Extending a lower bound as orbitals are added: the valence electrons of the germyl radical with its Ge–H4 bond stretched to 3.00 Å

The germyl radical (GeH₃, SMILES [GeH3]), with its Ge–H4 bond stretched from 1.54 to 3.00 Å. Bond lengths in Å: Ge–H2, Ge–H3 1.54. We keep 7 electrons in 7 localized ROHF/def2-SVP orbitals of the doublet, and freeze the other 28. Filled in the mean field: 1 = σ(Ge–H2), 2 = σ(Ge–H3), 3 = sp(Ge). Half filled: 4 = s(H4). Empty: 5 = p(Ge), 6 = σ*(Ge–H2), 7 = σ*(Ge–H3).

Let a_p and b_p remove an up and a down electron from orbital p, and E_pq = a_p†a_q + b_p†b_q. Then H = Σ h_pq E_pq + ½ Σ (pq|rs) (E_pq E_rs − δ_qr E_ps) is defined by these rounded integrals, with h_pq = h_qp and (pq|rs) = (qp|rs) = (rs|pq). Any others are set to zero. That can drop small repulsion integrals. With that and the rounding, this H is only a model of the active space. Energies are in millihartree.
h11 = −2327, h22 = −2327, h33 = −2134, h44 = −1498, h55 = −1962, h66 = −1761, h77 = −1761, h12 = −77, h13 = −141, h14 = −2, h15 = −6, h16 = −64, h17 = −42, h23 = −141, h24 = −2, h25 = −6, h26 = −42, h27 = −64, h34 = 33, h35 = −46, h36 = −79, h37 = −79, h45 = −80, h46 = 5, h47 = 5, h56 = −8, h57 = −8, h67 = −22
(11|11) = 562, (11|22) = 269, (11|33) = 279, (11|44) = 154, (11|55) = 304, (11|66) = 468, (11|77) = 286, (22|22) = 562, (22|33) = 279, (22|44) = 154, (22|55) = 304, (22|66) = 286, (22|77) = 468, (33|33) = 432, (33|44) = 193, (33|55) = 347, (33|66) = 312, (33|77) = 312, (44|44) = 612, (44|55) = 198, (44|66) = 162, (44|77) = 162, (55|55) = 361, (55|66) = 311, (55|77) = 311, (66|66) = 437, (66|77) = 297, (77|77) = 437
(12|12) = 7, (13|13) = 12, (15|15) = 17, (16|16) = 113, (17|17) = 14, (23|23) = 12, (25|25) = 17, (26|26) = 14, (27|27) = 113, (34|34) = 8, (35|35) = 62, (36|36) = 37, (37|37) = 37, (45|45) = 12, (56|56) = 20, (57|57) = 20, (67|67) = 18
(11|12) = 8, (11|13) = 23, (11|14) = 6, (11|16) = −95, (11|26) = 28, (11|27) = 39, (11|34) = −13, (11|36) = 57, (11|37) = −8, (11|45) = 14, (11|46) = −7, (11|67) = 23, (22|12) = 8, (22|16) = 39, (22|17) = 28, (22|23) = 23, (22|24) = 6, (22|27) = −95, (22|34) = −13, (22|36) = −8, (22|37) = 57, (22|45) = 14, (22|47) = −7, (22|67) = 23, (33|13) = 7, (33|16) = 47, (33|17) = −9, (33|23) = 7, (33|26) = −9, (33|27) = 47, (33|34) = −25, (33|35) = 5, (33|36) = −9, (33|37) = −9, (33|45) = 17, (33|67) = −22, (44|14) = −9, (44|15) = 9, (44|16) = 12, (44|24) = −9, (44|25) = 9, (44|27) = 12, (44|34) = 42, (44|35) = 29, (44|45) = −61, (44|56) = 6, (44|57) = 6, (55|12) = 6, (55|13) = 15, (55|16) = 38, (55|17) = 6, (55|23) = 15, (55|26) = 6, (55|27) = 38, (55|34) = −14, (55|36) = 14, (55|37) = 14, (55|45) = 17, (66|13) = 13, (66|14) = 5, (66|16) = −68, (66|23) = 8, (66|26) = 16, (66|27) = 37, (66|34) = −16, (66|36) = 34, (66|45) = 15, (66|46) = −5, (66|67) = 12, (77|13) = 8, (77|16) = 37, (77|17) = 16, (77|23) = 13, (77|24) = 5, (77|27) = −68, (77|34) = −16, (77|37) = 34, (77|45) = 15, (77|47) = −5, (77|67) = 12
(12|16) = 6, (12|17) = 8, (12|26) = 8, (12|27) = 6, (12|67) = 8, (13|16) = 10, (13|27) = 5, (13|36) = 18, (13|37) = −9, (15|25) = 6, (15|35) = 15, (15|56) = 16, (15|57) = 6, (16|17) = 9, (16|23) = 5, (16|26) = −6, (16|27) = 6, (16|36) = −11, (16|37) = 6, (16|67) = −7, (17|26) = 8, (17|27) = −6, (17|37) = 9, (17|67) = 12, (23|27) = 10, (23|36) = −9, (23|37) = 18, (25|35) = 15, (25|56) = 6, (25|57) = 16, (26|27) = 9, (26|36) = 9, (26|67) = 12, (27|36) = 6, (27|37) = −11, (27|67) = −7, (34|35) = 10, (34|45) = −7, (35|45) = −5, (35|56) = 16, (35|57) = 16, (36|37) = −18, (36|67) = 6, (37|67) = 6, (56|57) = 5

We have numbered the empty orbitals roughly in order of falling occupation, from a preliminary diagonalization of the whole active space. We begin with orbitals 1 to 6, dropping every term of H that has another, and then bring back orbital 7. H, E₀, the operators and the sums over orbitals always refer to the orbitals kept so far.

E₀ is the lowest energy of this finite-basis H for 7 electrons with total spin 1/2. ⟨H⟩ is linear in the moments γ_pq = ⟨E_pq⟩ and Γ(pq|rs) = ⟨E_pq E_rs⟩ − δ_qr γ_ps, the spin-free one- and two-electron reduced density matrices (RDMs). As H is real, we can take the state to be real, with γ_pq = γ_qp and Γ(pq|rs) = Γ(rs|pq) = Γ(qp|sr). Minimizing ⟨H⟩ over all values of the moments that meet a chosen set of necessary conditions is a semidefinite program, and gives a lower bound (the variational 2-RDM method, or bootstrap).

Our operators are the excitations E_pq, the triplet excitations M_pq = √6 b_p†a_q, the singlet pairs S_pq = b_q a_p + b_p a_q, the triplet pairs T_pq = √6 a_q a_p, the hole pairs S† and T†, and c_p = √2 a_p and c†. The square roots only clear fractions. Averaging a state over all directions of its spin leaves γ and Γ unchanged, so we always do so, for trial states too. Then γ and Γ determine the averages of our operators' products. Normal ordering gives
⟨E_pq†E_rs⟩ = δ_pr γ_qs + Γ(qp|rs)
⟨M_pq†M_rs⟩ = 3δ_pr γ_qs − Γ(qp|rs) − 2Γ(qs|rp)
⟨S_pq†S_rs⟩ = Γ(pr|qs) + Γ(ps|qr)
⟨T_pq†T_rs⟩ = Γ(pr|qs) − Γ(ps|qr)
⟨c_p†c_q⟩ = γ_pq
For holes, replace γ_pq by 2δ_pq − γ_pq, and add 2δ_pq w_rs + 2δ_rs w_pq − δ_ps w_rq − δ_rq w_ps to each Γ(pq|rs), where w = δ − γ.

The N-representability conditions that we impose are:
- Sum rules, two for the number of electrons and one for the total spin: Σ γ_pp = 7, Σ_r Γ(pq|rr) = 6γ_pq and Σ Γ(pq|qp) = −12.
- Box bounds: 0 ≤ γ_pp ≤ 2, 0 ≤ Γ(pp|qq) ≤ 4, and any other γ is within ±1 and Γ within ±2.
- ⟨A†A⟩ ≥ 0 for each single operator A above.
- The square O†O has ⟨O†O⟩ ≥ 0 for every real combination O of the operators in a chosen basis, so that their moment matrix ⟨A†B⟩ is positive semidefinite. It has a block for each type of operator, and the constant 1 counts as type E. Complete blocks give the P (S, T), Q (S†, T†) and G (E, M) conditions.

This H is small enough to diagonalize, so we do that first. To make a trial state, we take the main kets of the exact lowest state, and optimize and round their amplitudes. This trial state, which we don't normalize, gives an upper bound. In its kets, pq creates the singlet pair a_p†b_q† + a_q†b_p†, pp creates a_p†b_p†, and a lone p creates a_p†.
ψ = 200|11 22 33 4⟩ − 33|11 22 45 3⟩ − 27|11 22 55 4⟩ − 20|22 33 66 4⟩ − 16|11 22 44 3⟩ + 10|11 33 45 2⟩ + 10|22 33 45 1⟩ + 6|11 22 33 5⟩ − 6|11 22 66 4⟩ − 5|11 22 35 4⟩ + 5|11 22 44 5⟩ − 5|13 22 66 4⟩ + 4|11 33 44 2⟩ + 4|22 33 44 1⟩ − 3|11 22 55 3⟩ − 3|11 33 55 4⟩ − 3|22 33 55 4⟩ + 3|22 45 66 3⟩ + 3|22 55 66 4⟩ + 2|11 22 33 6⟩ + 2|11 22 36 4⟩ − 2|11 33 66 4⟩ − 2|12 33 66 4⟩ − 2|22 33 45 6⟩ + 2|22 44 66 3⟩ + |15 22 46 3⟩ − |33 45 66 2⟩
Its energy is U ≈ −9303.357, and its correlation energy, counted from its first ket, is 25. The orbitals hold 1.97, 1.99, 1.91, 1.01, 0.09 and 0.02 electrons, each rounded separately. By the gap we mean U minus the lower bound, and by a gain or loss a rise or fall of the lower bound. We also solve with complete blocks beforehand, and use that bound and E₀ to judge our progress and decide when to stop.

We start with an empty basis. The bound is then −15232.

At each step we look for single operators or small groups that would rule out the current minimizer, and shortlist them, mainly by cheap estimates that use ψ. We try each candidate by solving again, and keep the one that raises the bound most per operator. Those that we show or work through are picked afterwards: the winner, and a sample that favours large gains and violations. Choices are made before rounding, and ties or very near ties are broken arbitrarily. Gains, losses and computed bounds follow from the rounded gaps, so a very small gain or loss shows as zero. Moments, matrix entries, weights and other diagnostics are each rounded from unrounded values, so they can disagree in the last digits, or show as zero when small. Numbers are computed in floating point unless they are called proved. Proved bounds are rounded outwards, and the windows between them come from the printed numbers. By the minimizer we mean the optimal moments, taken near their analytic centre if they aren't unique.

The dual solution is a certificate: it writes ⟨H⟩ as the bound plus nonnegative terms, such as weighted squares. A term's slack is its value in ψ, so the slacks add up to the gap and show where the bound, or ψ, falls short. In a tight certificate, an operator's square can therefore have a large weight only if the operator nearly annihilates ψ. A certificate's split into squares isn't unique, so squares that we quote in different places can come from different splits.

Step 1. The gap is 5929. We try 12 candidates, and show 4.
Terms with most slack, taking at most one from each block: 211(2 − Γ(11|16)) has 422; 157(2 − Γ(16|66)) has 315.
The off-diagonal moments that lower the minimizer's energy most, relative to ψ, are Γ(11|16) = 2 (0.00 in ψ; coefficient −190 in ⟨H⟩, counting every term with this moment), γ23 = 1 (0.02 in ψ; coefficient −282 in ⟨H⟩) and γ13 = 1 (0.02 in ψ; coefficient −282 in ⟨H⟩).
Gains from some candidates: M11, M12 and M16 → 634; M11 and M16 → 518; S11† and S16† → 518; S34† and S44† → 310.
A larger group can help where its members can't. So when progress is slow, we may also add many of a block's operators at once, and repeatedly drop those that the certificate needs least. Of the groups along the way that are small enough for one step (never over 14) and keep over 15% of the gain that the pruning starts with, we take the one that gains most per operator. Blocks that are hardly violated or lack fewer than four operators are left out. A dash means that the operators added gain too little to be worth pruning, or that pruning left no such group.
block | lowest eigenvalue if complete | missing operators | gain from all | group left by pruning | its gain | per operator
E | −24 | 37 | 5842 | 1, E11, E16, E31, E34, E44, E45, E61, E63, E66 | 2684 | 268
M | −33 | 36 | 5366 | M11, M16, M66 | 917 | 306
S | −23 | 21 | 3677 | S11, S16, S66 | 915 | 305
S† | −21 | 21 | 4075 | S11†, S16†, S66† | 995 | 332
T | −7.5 | 15 | 213 | – | – | –
T† | −12 | 15 | 342 | – | – | –
c | −1.7 | 6 | 115 | – | – | –
c† | −3.0 | 6 | 492 | – | – | –
We keep S11†, S16† and S66†.

Step 2. The gap is 4934. We try 17 candidates, and show 4.
Gains from some candidates: M43, M44 and M45 → 494; S13† → 176; S33† → 165; S33† and S55† → 389.
We again try pruning whole blocks.
block | lowest eigenvalue if complete | missing operators | gain from all | group left by pruning | its gain | per operator
E | −24 | 37 | 4854 | 1, E11, E16, E31, E32, E34, E35, E44, E45, E53, E63, E66 | 2117 | 176
M | −35 | 36 | 4659 | M11, M13, M16, M31, M36, M43, M44, M54, M55, M66 | 1516 | 152
S | −22 | 21 | 2835 | S13, S16, S23, S33, S34, S36, S44, S45, S55, S66 | 1876 | 188
S† | −21 | 18 | 3080 | S13†, S33†, S34†, S36†, S44†, S45†, S55† | 1647 | 235
T | −7.6 | 15 | 350 | – | – | –
T† | −13 | 15 | 378 | – | – | –
c | −1.5 | 6 | 196 | – | – | –
c† | −3.2 | 6 | 532 | c1†, c2†, c3† | 347 | 116
We keep S13†, S33†, S34†, S36†, S44†, S45† and S55†.

In tables, O combines the new operators, and perhaps some already in the basis, so that its square has a negative average at the minimizer.

Steps 3 to 5, showing only what we keep:
step | gap | add | O | ⟨O†O⟩ | in ψ | gain
3 | 3287 | S26† | S26† + 0.7 S55† + 0.7 S66† | −13 | 3.8 | 189
4 | 3098 | S23† | S23† + 0.8 S55† + 0.7 S66† | −12 | 4.3 | 174
5 | 2924 | S22† | S22† + S23† | −12 | <0.1 | 192

Step 6. The gap is 2732. We try 14 candidates, and show 8.
Terms with most slack: 204(1 − γ23) has 201; 114(1 − γ16) has 114.
(a) The minimizer has Γ(16|22) = −2 (0.00 in ψ; coefficient 78 in ⟨H⟩) and Γ(12|26) = −2 (0.00 in ψ; coefficient 16 in ⟨H⟩). For A = S12† and B = S26†,
⟨A†A⟩ = 2 − γ11 − γ22 + Γ(11|22) + Γ(12|21) = 0
⟨A†B⟩ = −γ16 + Γ(12|26) + Γ(16|22) = −5, ⟨B†B⟩ = 2 − γ22 − γ66 + Γ(22|66) + Γ(26|62) = 0.00
So O = A + B has ⟨O†O⟩ = −10, against less than 0.1 in ψ.
Adding S12† would constrain γ23, γ16, γ13, Γ(11|26) and 9 more, whose box-bound terms have slack 201 + 114 + 104 + 80 + 263 = 762. It gains 162.
(b) The minimizer has γ12 = 1 (0.00 in ψ; coefficient −154 in ⟨H⟩), γ23 = 1 (0.02 in ψ; coefficient −282 in ⟨H⟩), γ13 = 1 (0.02 in ψ; coefficient −282 in ⟨H⟩), γ11 = 1.88, γ22 = 2.00 and γ33 = 1.78. For O = c1† + c2† + 0.9 c3†,
⟨O†O⟩ = [2 − γ11] + [2 − γ22] + 0.81[2 − γ33] − 2γ12 − 1.8γ13 − 1.8γ23 = 0.12 + 0.00 + 0.18 − 2.00 − 1.80 − 1.80 = −5.30, against 0.04 in ψ.
Adding c1†, c2† and c3† would constrain γ23, γ13 and γ12, whose box-bound terms have slack 201 + 104 + 70 = 375. They gain 357.
(c) The minimizer has Γ(33|35) = −2 (0.11 in ψ; coefficient 10 in ⟨H⟩), γ35 = 0.67, γ55 = 0.44, Γ(33|33) = 1.59, Γ(33|55) = 0.55 and Γ(35|53) = −0.33. For O = S33† + S35†,
⟨O†O⟩ = [4 − 4γ33 + 2Γ(33|33)] + [2 − γ33 − γ55 + Γ(33|55) + Γ(35|53)] + 2[2Γ(33|35) − 2γ35] = 0.06 + 0.00 − 10.68 = −10.62, against 0.2 in ψ.
Adding S35† would constrain γ45, Γ(34|53), Γ(34|54), Γ(35|54) and 6 more, whose box-bound terms have slack 105 + 39 + 28 + 20 + 67 = 259. It gains 85.
Gains from other candidates: E16 and E44 → 97; M12 and M16 → 116; S24† → 66; S56† → 0; c2† and c3† → 182.
We keep S12†, which puts a singlet pair into σ(Ge–H2) and σ(Ge–H3). Since S12† puts an electron into the nearly full σ(Ge–H3), it nearly annihilates ψ, and its square averages to only 0.0004 there. The new certificate has S12† in the square of S12† + 0.55 S16† + 0.17 S26† + 0.06 S55† + …, with weight 47, and its cross terms with S12† supply 16 of the coefficient 78 of Γ(16|22) in ⟨H⟩.

Step 7. The gap is 2570. We try 14 candidates, and show 4.
Off the diagonal, the energy is lowered most by γ23 = 1 (0.02 in ψ; coefficient −282 in ⟨H⟩), γ13 = 1 (0.02 in ψ; coefficient −282 in ⟨H⟩) and Γ(11|36) = −2 (0.04 in ψ; coefficient 114 in ⟨H⟩).
Gains from some candidates: E44 and E45 → 99; S14† → 71; S35† → 85; c1†, c2† and c3† → 356.
We again try pruning whole blocks.
block | lowest eigenvalue if complete | missing operators | gain from all | group left by pruning | its gain | per operator
E | −16 | 37 | 2532 | 1, E11, E16, E21, E31, E32, E33, E35, E36, E44, E45, E61, E66 | 1522 | 117
M | −25 | 36 | 2416 | M11, M16, M21, M23, M26, M31, M36, M44, M54, M55, M66 | 1442 | 131
S | −15 | 21 | 1275 | S16, S44, S45, S66 | 344 | 86
S† | −14 | 7 | 716 | S15†, S25†, S35†, S56† | 544 | 136
T | −11 | 15 | 556 | T13, T16 | 140 | 70
T† | −11 | 15 | 925 | T12†, T13†, T15†, T16†, T23†, T25†, T26†, T34†, T35†, T36†, T45†, T56† | 821 | 68
c | −1.5 | 6 | 185 | – | – | –
c† | −3.3 | 6 | 487 | c1†, c2†, c3† | 356 | 119
We keep S15†, S25†, S35† and S56†.

Step 8, showing only what we keep:
step | gap | add | O | ⟨O†O⟩ | in ψ | gain
8 | 2026 | c1†, c2†, c3† | c1† + c2† + 0.9 c3† | −5.1 | 0.04 | 387

Step 9. The gap is 1639. We try 12 candidates, and show 7.
Slack in each block or other part of the certificate, leaving out any that rounds to zero: box bounds 1432, single operators 9, S† 194, c† 4.
Off the diagonal, the energy is lowered most by Γ(11|36) = −2 (0.04 in ψ; coefficient 114 in ⟨H⟩), Γ(16|66) = 1.43 (0.00 in ψ; coefficient −136 in ⟨H⟩), Γ(11|16) = 0.94 (0.00 in ψ; coefficient −190 in ⟨H⟩) and Γ(44|45) = 1.36 (0.03 in ψ; coefficient −122 in ⟨H⟩).
Gains from some candidates: M22 and M24 → 19; S14† → 71; S24† → 65; S46† → 35; T13 and T16 → 159; c4† → 10; c6† → 72.
We again try pruning whole blocks.
block | lowest eigenvalue if complete | missing operators | gain from all | group left by pruning | its gain | per operator
E | −14 | 37 | 1610 | 1, E11, E16, E35, E36, E44, E45, E66 | 934 | 117
M | −20 | 36 | 1494 | M11, M16, M26, M31, M36, M44, M54, M66 | 557 | 70
S | −11 | 21 | 639 | S16, S44, S45, S66 | 286 | 72
T | −11 | 15 | 619 | T13, T16 | 159 | 80
T† | −13 | 15 | 804 | T12†, T13†, T16†, T26†, T34†, T36†, T45† | 482 | 69
c | −1.5 | 6 | 140 | – | – | –
We keep the constant, E11, E16, E35, E36, E44, E45 and E66.

With 29 operators added, the gap is 705. We stop here to keep the program small. We try removing each operator in turn, but drop none.

The sum-of-squares certificate for the conditions that we chose, rounded to rational numbers and verified in exact arithmetic, proves E₀ ≥ −10009.

With the trial state, we have proved −10009 ≤ E₀ ≤ −9303, a window of 706, or 28 times ψ's correlation energy. Our earlier diagonalization gave E₀ ≈ −9304, so the lower bound is off by 705 and the upper by 1.

Now bring back orbital 7, σ*(Ge–H3). That can lower E₀, so the last lower bound need not hold.

As before, we first diagonalize H, solve with complete blocks, and make a trial state:
ψ = 100|11 22 33 4⟩ − 14|11 22 45 3⟩ − 13|11 22 55 4⟩ − 10|11 33 77 4⟩ − 10|22 33 66 4⟩ − 6|11 22 44 3⟩ + 4|11 33 45 2⟩ + 4|22 33 45 1⟩ + 3|11 22 44 5⟩ − 3|11 22 66 4⟩ − 3|11 22 77 4⟩ + 2|11 22 33 5⟩ − 2|11 22 35 4⟩ + 2|11 22 67 4⟩ − 2|11 23 77 4⟩ − 2|13 22 66 4⟩ + |11 33 44 2⟩ − |11 33 45 7⟩ − |11 33 55 4⟩ + |11 45 77 3⟩ + |11 55 77 4⟩ − |12 33 66 4⟩ + |12 33 67 4⟩ − |12 33 77 4⟩ + |22 33 44 1⟩ − |22 33 45 6⟩ − |22 33 55 4⟩ + |22 45 66 3⟩ + |22 55 66 4⟩ + |33 66 77 4⟩
Its energy is U ≈ −9316.076, and its correlation energy, counted from its first ket, is 38. The orbitals hold 1.98, 1.98, 1.93, 1.00, 0.07, 0.02 and 0.02 electrons.

With the basis that we have, the bound is −15028.

No operator in the basis acts on the new orbital yet. So for as long as box bounds account for over 30% of the gap, we try whole classes of operators that do, and keep the class that gains most per operator if it closes at least a fifth of the gap. The gap is 5712.
Slack by part: box bounds 5583, single operators 10, E 14, S† 99, c† 6.
Terms with most slack: 213(2 − Γ(22|27)) has 425; 159(2 − Γ(27|77)) has 317; 113(2 + Γ(27|27)) has 204.
Off the diagonal, the energy is lowered most by Γ(22|27) = 2 (0.00 in ψ; coefficient −190 in ⟨H⟩), Γ(27|77) = 2 (0.00 in ψ; coefficient −136 in ⟨H⟩), Γ(22|37) = −2 (0.00 in ψ; coefficient 114 in ⟨H⟩) and Γ(27|27) = −2 (−0.19 in ψ; coefficient 113 in ⟨H⟩).
add | gain
E17, E27, E37, E47, E57, E67 | 1108
E17, E27, E37, E47, E57, E67, E71, E72, E73, E74, E75, E76, E77 | 2594
E71, E72, E73, E74, E75, E76 | 996
M17, M27, M37, M47, M57, M67 | 149
M17, M27, M37, M47, M57, M67, M71, M72, M73, M74, M75, M76, M77 | 1346
M71, M72, M73, M74, M75, M76 | 66
S17, S27, S37, S47, S57, S67, S77 | 657
S17†, S27†, S37†, S47†, S57†, S67†, S77† | 3583
T17, T27, T37, T47, T57, T67 | 87
T17†, T27†, T37†, T47†, T57†, T67† | 101
We keep S17†, S27†, S37†, S47†, S57†, S67† and S77†.

The gap is 2129.
Slack by part: box bounds 1757, single operators 15, E 20, S† 331, c† 6.
Terms with most slack: the square of S27† − 0.96 S77† − 0.65 S37† − 0.62 S22† + … with weight 32 has 128; 126(1 − γ27) has 126; 60(2 − Γ(23|72)) has 120.
Off the diagonal, the energy is lowered most by Γ(22|37) = −2 (0.00 in ψ; coefficient 114 in ⟨H⟩), Γ(27|77) = 1.48 (0.00 in ψ; coefficient −136 in ⟨H⟩), Γ(22|27) = 0.95 (0.00 in ψ; coefficient −190 in ⟨H⟩) and Γ(16|22) = −2 (0.00 in ψ; coefficient 78 in ⟨H⟩).
add | gain
E17, E27, E37, E47, E57, E67 | 598
E17, E27, E37, E47, E57, E67, E71, E72, E73, E74, E75, E76, E77 | 960
E71, E72, E73, E74, E75, E76 | 467
M17, M27, M37, M47, M57, M67 | 132
M17, M27, M37, M47, M57, M67, M71, M72, M73, M74, M75, M76, M77 | 400
M71, M72, M73, M74, M75, M76 | 26
S17, S27, S37, S47, S57, S67, S77 | 278
T17, T27, T37, T47, T57, T67 | 200
T17†, T27†, T37†, T47†, T57†, T67† | 149
We keep E17, E27, E37, E47, E57 and E67.

The gap is 1531.
Slack by part: box bounds 1121, single operators 22, E 78, S† 304, c† 6.
Off the diagonal, the energy is lowered most by Γ(22|37) = −1.95 (0.00 in ψ; coefficient 114 in ⟨H⟩), Γ(27|77) = 1.23 (0.00 in ψ; coefficient −136 in ⟨H⟩) and γ23 = 0.60 (0.01 in ψ; coefficient −282 in ⟨H⟩).
add | gain
E71, E72, E73, E74, E75, E76 | 228
E71, E72, E73, E74, E75, E76, E77 | 362
M17, M27, M37, M47, M57, M67 | 65
M17, M27, M37, M47, M57, M67, M71, M72, M73, M74, M75, M76, M77 | 198
M71, M72, M73, M74, M75, M76 | 3
S17, S27, S37, S47, S57, S67, S77 | 178
T17, T27, T37, T47, T57, T67 | 70
T17†, T27†, T37†, T47†, T57†, T67† | 48
We keep E71, E72, E73, E74, E75, E76 and E77.

We try the classes once more, but the one that gains most per operator would close less than a fifth of the gap, so we leave it out.

Steps 1 to 10, showing only what we keep:
step | gap | add | O | ⟨O†O⟩ | in ψ | gain
1 | 1169 | E22 | E22 + 0.7 E16 + 0.7 E17 − 0.7 E47 − 0.6 E11 | −7.8 | 0.70 | 413
2 | 756 | E26 | E16 − E26 | −3.6 | 0.02 | 124
3 | 632 | E14 | E14 + E66 | −3.8 | 0.06 | 78
4 | 554 | E31 | E31 + 0.8 E27 − 0.8 E36 | −5.4 | 0.09 | 77
5 | 477 | E25 | E25 + 0.8 E44 − 0.5 E22 | −4.7 | 0.07 | 66
6 | 411 | E24 | E24 − 0.8 E44 + 0.6 E22 | −5.7 | 0.17 | 62
7 | 349 | E46 | E46 − E66 | −3.8 | 0.06 | 48
8 | 301 | E51 | E44 + E51 − 0.6 E22 | −4.5 | 2.0 | 45
9 | 255.6 | E56 | E56 + 0.8 E44 − 0.5 E11 | −4.9 | 0.07 | 43.1
10 | 212.5 | E61 | E16 − 0.8 E36 + 0.6 E61 | −0.46 | 0.47 | 29.8

If a square averages to −v at the minimizer, forcing it up to zero should raise the bound by about kv²/2, where k is its stiffness. A new operator often gains more than that, since it allows other squares too. One extra solve gives the stiffness of every square: 1/k = gᵀ(∇²Φ)⁻¹g, where g is the gradient of that average with respect to the independent moments, and Φ = −μ Σ log det is the interior-point solver's barrier, summed over the blocks and scalar inequalities, at the central path's point with μ = gap/200. These estimates can be a poor guide, so we leave them out at steps where box bounds account for much of the gap.

Step 11. The gap is 182.7. We try 29 candidates, and show 8.
Slack by part: box bounds 36, single operators 4, E 49, S† 88, c† 6.
Terms with most slack: the square of S33† + 0.93 S55† + 0.7 S23† + 0.58 S11† + … with weight 13 has 41; 10(2 − Γ(12|36)) has 20.
(a) The minimizer has Γ(34|66) = 2 (0.00 in ψ; coefficient −32 in ⟨H⟩), γ44 = 1.02, γ66 = 0.06, Γ(34|43) = −0.64 and Γ(66|66) = 0.05. For O = E66 − 0.9 E34,
⟨O†O⟩ = [γ66 + Γ(66|66)] + 0.81[γ44 + Γ(34|43)] − 1.8Γ(34|66) = 0.11 + 0.31 − 3.60 = −3.18, against 0.08 in ψ.
Adding E34 would give the enlarged matrix the lowest eigenvalue −2.9, whose eigenvector's square has stiffness 12, which suggests a gain of 50. It gains 30.7.
(b) The minimizer has Γ(33|66) = 0.06, Γ(36|63) = 0.06, Γ(36|64) = −0.02, Γ(44|66) = 0.11 and Γ(46|64) = −0.04. For O = T36 − T46,
⟨O†O⟩ = [Γ(33|66) − Γ(36|63)] + [Γ(44|66) − Γ(46|64)] − 2[Γ(34|66) − Γ(36|64)] = 0.00 + 0.15 − 4.04 = −3.89, against 0.10 in ψ.
Adding T36 and T46 would give eigenvalue −1.9 and stiffness 26, so we expect 47. They gain 12.0.
Gains from other candidates: E23 → 24.9; E32 → 20.8; E43 → 23.7; M36 and M46 → 12.0; T13† and T26† → 19.7; c4† → 13.3.
We keep E34, which moves an electron from s(H4) to sp(Ge). Since E34 puts an electron into the nearly full sp(Ge), it nearly annihilates ψ, and its square averages to only 0.047 there. The new certificate has E34 in the square of E44 − 0.3 E45 + 0.22 E34 − 1.27 + …, with weight 92, and its cross terms with E34 supply 41 of the coefficient 84 of Γ(34|44) in ⟨H⟩.

Step 12. The gap is 152.0. We try 30 candidates, and show 11.
(a) The minimizer has Γ(16|32) = −1.97 (0.00 in ψ; coefficient 10 in ⟨H⟩), γ11 = 1.89, γ66 = 0.07, Γ(11|22) = 3.62, Γ(12|21) = −1.76, Γ(12|36) = 2, Γ(33|66) = 0.07 and Γ(36|63) = 0.07. For O = M21 − M36,
⟨O†O⟩ = [3γ11 − 2Γ(11|22) − Γ(12|21)] + [3γ66 − 2Γ(33|66) − Γ(36|63)] + 2[Γ(12|36) + 2Γ(16|32)] = 0.19 + 0.00 − 3.88 = −3.69, against 0.08 in ψ.
Adding M21 and M36 would give eigenvalue −1.8 and stiffness 19, so we expect 31. They gain 17.4.
(b) The minimizer has γ33 = 1.27, Γ(11|66) = 0.05, Γ(16|61) = 0.05, Γ(22|33) = 2.46 and Γ(23|32) = −1.22. For O = M16 + M23,
⟨O†O⟩ = [3γ66 − 2Γ(11|66) − Γ(16|61)] + [3γ33 − 2Γ(22|33) − Γ(23|32)] − 2[2Γ(12|36) + Γ(16|32)] = 0.06 + 0.11 − 4.06 = −3.89, against 0.13 in ψ.
Adding M16 and M23 would give eigenvalue −2.0 and stiffness 25, so we expect 50. They gain 18.9.
(c) For O = E16 + E23,
⟨O†O⟩ = [γ66 + Γ(16|61)] + [γ33 + Γ(23|32)] + 2Γ(16|32) = 0.12 + 0.05 − 3.94 = −3.77, against 0.04 in ψ.
Adding E23 would give eigenvalue −2.0 and stiffness 27, so we expect 54. It gains 25.9.
Gains from other candidates: E13 → 10.5; E21 → 23.6; E32 → 20.9; E41 → 0.8; E65 → 4.7; S24† → 1.0; T13 and T26 → 18.4; T13† and T26† → 19.7.
We keep E23, which moves an electron from sp(Ge) to σ(Ge–H3).

Step 13. The gap is 126.1. We try 29 candidates, and show 9.
(a) The minimizer has Γ(33|67) = 0.54 (0.00 in ψ; coefficient −44 in ⟨H⟩) and Γ(33|33) = 0.73 (1.89 in ψ). For A = E33, B = E67, C = E76 and D = E22,
⟨A†A⟩ = γ33 + Γ(33|33) = 2.02
⟨A†B⟩ = Γ(33|67) = 0.54, ⟨B†B⟩ = γ77 + Γ(67|76) = 0.05
⟨A†C⟩ = Γ(33|67) = 0.54, ⟨B†C⟩ = Γ(67|67) = −0.02, ⟨C†C⟩ = γ66 + Γ(67|76) = 0.07
⟨A†D⟩ = Γ(22|33) = 2.50, ⟨B†D⟩ = Γ(22|67) = −0.15, ⟨C†D⟩ = Γ(22|67) = −0.15, ⟨D†D⟩ = γ22 + Γ(22|22) = 3.82
So O = A − B − C − 0.6D has ⟨O†O⟩ = −2.0, against 0.72 in ψ.
Adding E33 would give eigenvalue −0.79 and stiffness 29, so we expect 9.0. It gains 13.4.
(b) The minimizer has Γ(33|67) = 0.54 (0.00 in ψ; coefficient −44 in ⟨H⟩). For A = M36, B = M37 and C = M55,
⟨A†A⟩ = 3γ66 − 2Γ(33|66) − Γ(36|63) = 0
⟨A†B⟩ = 3γ67 − 2Γ(33|67) − Γ(36|73) = −1.26, ⟨B†B⟩ = 3γ77 − 2Γ(33|77) − Γ(37|73) = 0.00
⟨A†C⟩ = −2Γ(35|56) − Γ(36|55) = 0.96, ⟨B†C⟩ = −2Γ(35|57) − Γ(37|55) = 0.20, ⟨C†C⟩ = 3γ55 − 3Γ(55|55) = 2.06
So O = A + 0.9B − 0.3C has ⟨O†O⟩ = −2.8, against 0.02 in ψ.
Adding M36, M37 and M55 would give eigenvalue −1.5 and stiffness 13, so we expect 15. They gain 11.7.
Gains from other candidates: E13 → 10.2; E55 → 13.4; E63 → 7.8; E65 → 5.2; S36 and S37 → 5.7; S14† → 1.2; S24† → 1.0.
We keep E33, which counts the electrons in sp(Ge). The new certificate has E33 in the square of E33 + 0.92 E16 − 0.77 E67 − 0.65 E76 − 1.74 + …, with weight 10, and its cross terms with E33 supply −28 of the coefficient −44 of Γ(33|67) in ⟨H⟩.

Step 14. The gap is 112.7. We try 29 candidates, and show 6.
Off the diagonal, the energy is lowered most by γ13 = 0.24 (0.01 in ψ; coefficient −282 in ⟨H⟩), γ23 = 0.22 (0.01 in ψ; coefficient −282 in ⟨H⟩) and γ45 = 0.18 (0.04 in ψ; coefficient −160 in ⟨H⟩).
add | lowest eigenvector of the enlarged matrix | eigenvalue −v | eigenvector's square in ψ | k | kv²/2 | gain
E12 | 0.7 E37 − 0.7 E12 + 0.2 E14 − 0.09 E17 + … | −0.68 | 0.024 | 5.0 | 1.2 | 5.6
E13 | 0.7 E13 + 0.6 E27 + 0.1 E45 − 0.1 E44 + … | −0.62 | 0.030 | 17 | 3.3 | 7.9
E42 | 0.7 E44 − 0.4 E45 − 0.3 E22 − 0.2 E42 + … | −0.056 | 0.10 | 5.9 | <0.1 | 0.5
E53 | 0.7 E56 + 0.5 E53 + 0.3 E14 + 0.2 E57 + … | −0.46 | 0.46 | 10 | 1.1 | 7.6
M13, M27 | 0.7 M27 + 0.7 M13 | −0.69 | 0.065 | 18 | 4.3 | 4.2
T17†, T23† | 0.7 T23† − 0.7 T17† | −1.2 | 0.03 | 7.4 | 5.3 | 4.0
We keep E13, which moves an electron from sp(Ge) to σ(Ge–H2).

Steps 15 to 23, showing only what we keep:
step | gap | add | O | ⟨O†O⟩ | in ψ | gain
15 | 104.8 | E65 | E56 + 0.8 E65 | −1.3 | 0.08 | 7.0
16 | 97.8 | E63 | E36 + 0.6 E46 + 0.4 E63 | −0.15 | 0.27 | 9.8
17 | 88.0 | E53 | E14 + 0.6 E35 + 0.4 E53 | −0.16 | 0.21 | 5.0
18 | 83.0 | E15 | E15 + 0.8 E44 − 0.4 E22 | −0.39 | 0.012 | 6.7
19 | 76.3 | E32 | E37 − 0.9 E17 − 0.7 E47 + 0.6 E32 − 0.1 E33 | −0.21 | 0.071 | 4.2
20 | 72.1 | M11, M31 | M11 + 0.4 M31 | −0.30 | 0.023 | 7.5
21 | 64.6 | T15†, T25†, T35† | T25† + 0.7 T15† + 0.7 T35† | −0.78 | 0.059 | 7.6
22 | 57.0 | E62 | E17 + 0.9 E27 − 0.4 E16 + 0.2 E62 + 0.14 E72 − 0.1 E45 | −0.022 | 0.081 | 2.0
23 | 55.0 | M22, M32 | M22 + 0.4 M32 | −0.20 | 0.023 | 3.5

At step 23 we also tried adding many operators at once and pruning them, but got no better small group. With 47 operators added, the gap is 51.5. We stop here to keep the program small. We try removing each operator in turn, and drop S56† and S57†, which add little. The gap is then 52.2.

The sum-of-squares certificate for the conditions that we chose, rounded to rational numbers and verified in exact arithmetic, proves E₀ ≥ −9368.3. These are some of its main squares:
weight | operator | slack
167 | E16 − 0.52 E11 − 0.52 E66 + 1.05 + … | 3
162 | E27 − 0.53 E77 − 0.5 E22 + 1.05 + … | 3
89 | S11† + 0.19 S13† − 0.16 S16† + 0.16 S66† + … | 2
88 | S22† − 0.19 S27† + 0.18 S23† + 0.16 S77† + … | 2
28 | S33† + 0.33 S27† + 0.32 S16† + 0.26 S55† + … | 4
The sum E11 + E66 counts the electrons in σ(Ge–H2) and σ*(Ge–H2) together, and that number fluctuates much less than its parts: its variance is 0.0087 in ψ, against 0.043 for E11 alone.
The sum E22 + E77 counts the electrons in σ(Ge–H3) and σ*(Ge–H3) together, and that number fluctuates much less than its parts: its variance is 0.0087 in ψ, against 0.046 for E77 alone.
To see why S11† and S66† go together, note that S11†|22 33 66 4⟩ = S66†|11 22 33 4⟩. These kets have amplitudes −10 and 100 in ψ, so they cancel in S11† + 0.1 S66†. Its square averages to 0.0017 in ψ, against 0.039 for S11† alone.

With the trial state, we have proved −9368.3 ≤ E₀ ≤ −9316.0, a window of 52.3, or 1.4 times ψ's correlation energy. Our earlier diagonalization gave E₀ ≈ −9318.7, so the lower bound is off by 49.6 and the upper by 2.7.

Here is a summary, with the gaps that complete blocks would leave, alone and with the T1 and T2 conditions (⟨O†O + OO†⟩ ≥ 0 for every cubic O):
orbitals | operators kept | gap | with P, Q and G | with T1 and T2 too
6 | 29 | 705 | 4.34 | 0.861
7 | 74 | 52.2 | 15.92 | 4.16